Proving Temple's hypothesis for ¹A₁g, ³Eu and ¹Eu in BeH₄⁶⁺ (centred square, R = 0.8 bohr)

Two electrons move in the continuum around fixed nuclei: H(1), H(2), H(3) and H(4) go round a square, at a distance R from Be at its centre, where R = 0.8. In atomic units Ĥ = h₁ + h₂ + 1/r₁₂, with h = −∇²/2 − 4/r_Be − 1/r_H(1) − 1/r_H(2) − 1/r_H(3) − 1/r_H(4). Energies omit the nuclear repulsion, 4·4/0.8 + 4·1/1.131 + 2·1/1.6 ≈ 24.79. The point group is D4h, with Be at (0, 0, 0) and H(1) at (0.80, 0, 0) and the others placed by symmetry. In each of the sectors ¹A₁g (totally symmetric), ³Eu (transforming like x) and ¹Eu, the levels are E₀ ≤ E₁ ≤ …, with each multiplet counted once. How much repulsion must a bound on E₁ keep for Temple's inequality to bound E₀?

Bounds are rounded outwards (lower ones and ρ down, upper ones up). Gaps and widths come from the printed numbers, and the gaps are rounded up.

For a normalized ψ of K symmetrized correlated Gaussians, λ = ⟨Ĥ⟩ is an upper bound and r = (Ĥ − λ)ψ is the residual. If λ < ρ ≤ E₁, then (Ĥ − E₀)(Ĥ − ρ) ≥ 0, which gives Temple's E₀ ≥ λ − ‖r‖²/(ρ − λ). Even with half its kinetic energy, h is certified to stay above −22. So with T the electrons' kinetic energy and any s > 0, Ĥ + c ≥ (T + s)/2 for c = 44 + s/2. Dividing the product by Ĥ + c discounts the residual's short wavelengths, and gives the weighted bound E₀ ≥ λ − μ(ρ + c)/(ρ − λ) for a certified μ ≥ 2⟨r|(T + s)⁻¹|r⟩. Both norms are rounded up far enough to cover the rounding of λ.

The states of h below −2.5 are counted by the eigenvalues above 1 of its Birman–Schwinger kernel. Expanding that in 1425 Sturmians, with a bound on the rest, shows that eigenvalue number 15 is at most 0.919, so there are only 14: 4×a₁g + 2×eu + 2×a₂u + b₁g + b₂g + eg. Gaussian orbitals |i⟩ approximate those, and b₁g + 3×eu + b₂g + 3×a₁g + 2×a₂u + eg more, marked °, allow for correlation. Bounds on their residuals prove h ≥ Σ eᵢ|i⟩⟨i| − 2.5(1 − P), where P projects on all 29. These are the main ones used below, with their radius about the centre of charge, their mean inverse distance from each kind of centre (which shows where they sit) and their e:

orbital | √⟨r²⟩ | ⟨1/r_Be⟩ | ⟨1/r_H(1)⟩ | e
1a₁g | 0.424 | 4.03 | 1.25 | −12.987
1eu | 0.932 | 1.37 | 1.20 | −6.344
2a₁g | 1.16 | 1.53 | 1.00 | −5.511
3a₁g | 1.6 | 0.78 | 0.72 | −3.270
2eu | 2.0 | 0.72 | 0.63 | −3.022
4a₁g | 2.3 | 0.73 | 0.55 | −2.755
6a₁g° | 1.8 | 1.30 | 0.84 | −0.971
7a₁g° | 0.77 | 5.11 | 1.26 | 6.001

Without repulsion a configuration has its bare energy, the sum of its e. A state with an electron outside P is only known to lie above −12.987 − 2.5 = −15.487, a ceiling on every bound from these orbitals. Bazley's projection restores part of the repulsion: by Cauchy–Schwarz, 1/r₁₂ is at least the operator that is (Q r₁₂ Q)⁻¹ on a set Q of configurations and 0 elsewhere, so that replacement lowers every level. A bound is set either by an eigenvalue of the matrix inside Q or by something left outside. Q starts from the lowest two configurations. Each later step adds the lowest one outside if that holds the bound down, and otherwise the one that gains most at that step. The first few give a certificate: with their bare energies D on a diagonal and a rounded matrix M ≥ Q r₁₂ Q, completing squares in D + M⁻¹ − x leaves as many negative ones as there are eigenvalues below x. That is done with the exact M⁻¹ and shown rounded, without terms under 0.0005, and rounding M and x can leave it a little below the table's row for the same configurations. The conclusions use each table's last row, and not these short certificates. Each table also shows how far below λ the two bounds on E₀ fall with that ρ, rounded up.

¹A₁g has 7·8/2 (a₁g⊗a₁g) + 5·6/2 (eu⊗eu) + 4·5/2 (a₂u⊗a₂u) + 2·3/2 (b₁g⊗b₁g) + 2·3/2 (b₂g⊗b₂g) + 2·3/2 (eg⊗eg) = 62 configurations. With K = 64 (38 s), λ = −23.590487, ‖r‖² = 2.13, s = 10, c = 49 and μ = 2.89×10⁻⁵.

added to Q | its bare energy | ρ set by | ρ | ρ − λ | Temple gap | weighted gap
nothing |  | 1a₁g 2a₁g | −18.498 | 5.092487 | 0.419 | 0.000174
(1a₁g)² | −12.987 − 12.987 = −25.974 | 1a₁g 2a₁g | −18.498 | 5.092487 | 0.419 | 0.000174
1a₁g 2a₁g | −12.987 − 5.511 = −18.498 | Q's matrix | −17.535 | 6.055487 | 0.352 | 0.000151
1a₁g 4a₁g | −12.987 − 2.755 = −15.742 | Q's matrix | −17.493 | 6.097487 | 0.350 | 0.000150
1a₁g 6a₁g° | −12.987 − 0.971 = −13.958 | Q's matrix | −17.444 | 6.146487 | 0.347 | 0.000149
1a₁g 7a₁g° | −12.987 + 6.001 = −6.986 | Q's matrix | −17.395 | 6.195487 | 0.344 | 0.000148
(1eu)² | −6.344 − 6.344 = −12.688 | Q's matrix | −17.374 | 6.216487 | 0.343 | 0.000148
all 62 |  | Q's matrix | −17.300 | 6.290487 | 0.339 | 0.000146

Dropping the repulsion already gives ρ > λ. For the first three, with x = −17.495:

rows of M | rows of M⁻¹, to four decimals | diagonal of D + M⁻¹ − x
0.539  −0.186  −0.064 | 1.9933  0.3617  0.1107 | −6.4857
−0.186  1.122  −0.317 | 0.3617  0.9949  0.1547 | −0.0081
−0.064  −0.317  2.188 | 0.1107  0.1547  0.4827 | 2.2357

The quadratic form is about −6.486(v₁ − 0.056v₂ − 0.017v₃)² + 2.238(v₃ + 0.072v₂)² + 0.0005v₂². Outside Q nothing is below 1a₁g 3a₁g at −16.257, so E₁ ≥ −17.495, against the table's −17.493.

³Eu has 7·5 (a₁g⊗eu) + 5·2 (eu⊗b₁g) + 5·2 (eu⊗b₂g) + 4·2 (a₂u⊗eg) = 63 configurations. With K = 128 (68 s), λ = −18.199865, ‖r‖² = 1.40, s = 10, c = 49 and μ = 2.43×10⁻⁵.

added to Q | its bare energy | ρ set by | ρ | ρ − λ | Temple gap | weighted gap
nothing |  | 1a₁g 2eu | −16.009 | 2.190865 | 0.640 | 0.000366
1a₁g 1eu | −12.987 − 6.344 = −19.331 | 1a₁g 2eu | −16.009 | 2.190865 | 0.640 | 0.000366
1a₁g 2eu | −12.987 − 3.022 = −16.009 | ceiling | −15.487 | 2.712865 | 0.517 | 0.000301

Dropping the repulsion already gives ρ > λ. For the first two, with x = −15.469:

rows of M | rows of M⁻¹, to four decimals | diagonal of D + M⁻¹ − x
1.006  −0.235 | 1.0233  0.1252 | −2.8387
−0.235  1.921 | 0.1252  0.5359 | −0.0041

The quadratic form is about −2.839(v₁ − 0.044v₂)² + 0.0014v₂². Outside Q nothing is below the ceiling at −15.487, so E₁ ≥ −15.487.

¹Eu has 7·5 (a₁g⊗eu) + 5·2 (eu⊗b₁g) + 5·2 (eu⊗b₂g) + 4·2 (a₂u⊗eg) = 63 configurations. With K = 128 (76 s), λ = −17.978119, ‖r‖² = 1.43, s = 10, c = 49 and μ = 2.71×10⁻⁵.

added to Q | its bare energy | ρ set by | ρ | ρ − λ | Temple gap | weighted gap
nothing |  | 1a₁g 2eu | −16.009 | 1.969119 | 0.727 | 0.000455
1a₁g 1eu | −12.987 − 6.344 = −19.331 | 1a₁g 2eu | −16.009 | 1.969119 | 0.727 | 0.000455
1a₁g 2eu | −12.987 − 3.022 = −16.009 | ceiling | −15.487 | 2.491119 | 0.575 | 0.000365

Dropping the repulsion already gives ρ > λ. For the first two, with x = −15.449:

rows of M | rows of M⁻¹, to four decimals | diagonal of D + M⁻¹ − x
0.891  −0.278 | 1.1759  0.1717 | −2.7061
−0.278  1.904 | 0.1717  0.5503 | −0.0097

The quadratic form is about −2.706(v₁ − 0.063v₂)² + 0.0012v₂². Outside Q nothing is below the ceiling at −15.487, so E₁ ≥ −15.487.

Below, E₀ is enclosed by λ and the smallest gap. Separate Ritz calculations bound E₁ from above. The width of E₀'s enclosure is given relative to the ionization energy (the ion's ground energy, from a separate trial function, less this level's upper bound: −12.986 + 23.590 = 10.604 for ¹A₁g, −12.986 + 18.199 = 5.213 for ³Eu, −12.986 + 17.978 = 4.992 for ¹Eu).

sector | leading configurations of E₀ → E₁ (uncertified) | E₀ | width | E₁ | E₁ − E₀
¹A₁g | (1a₁g)² (98%) → 1a₁g 2a₁g (95%) | [−23.590633, −23.590487] | 0.0014% | [−17.3, −17.231] | [6.290, 6.360]
³Eu | 1a₁g 1eu (99%) → not identified | [−18.200166, −18.199865] | 0.0058% | [−15.487, −15.366] | [2.712, 2.835]
¹Eu | 1a₁g 1eu (98%) → not identified | [−17.978484, −17.978119] | 0.0073% | [−15.487, −15.292] | [2.491, 2.687]

The second Ritz value of ψ's Gaussians, −17.104 in ¹A₁g, −15.337 in ³Eu and −15.288 in ¹Eu, is above E₁ and would be a false ρ. The lowest triplet is ³Eu, as the same methods give ³A₁g ≥ −17.541, ³A₂u ≥ −17.413, ³B₁g ≥ −16.083 and at least −15.692 in every other sector.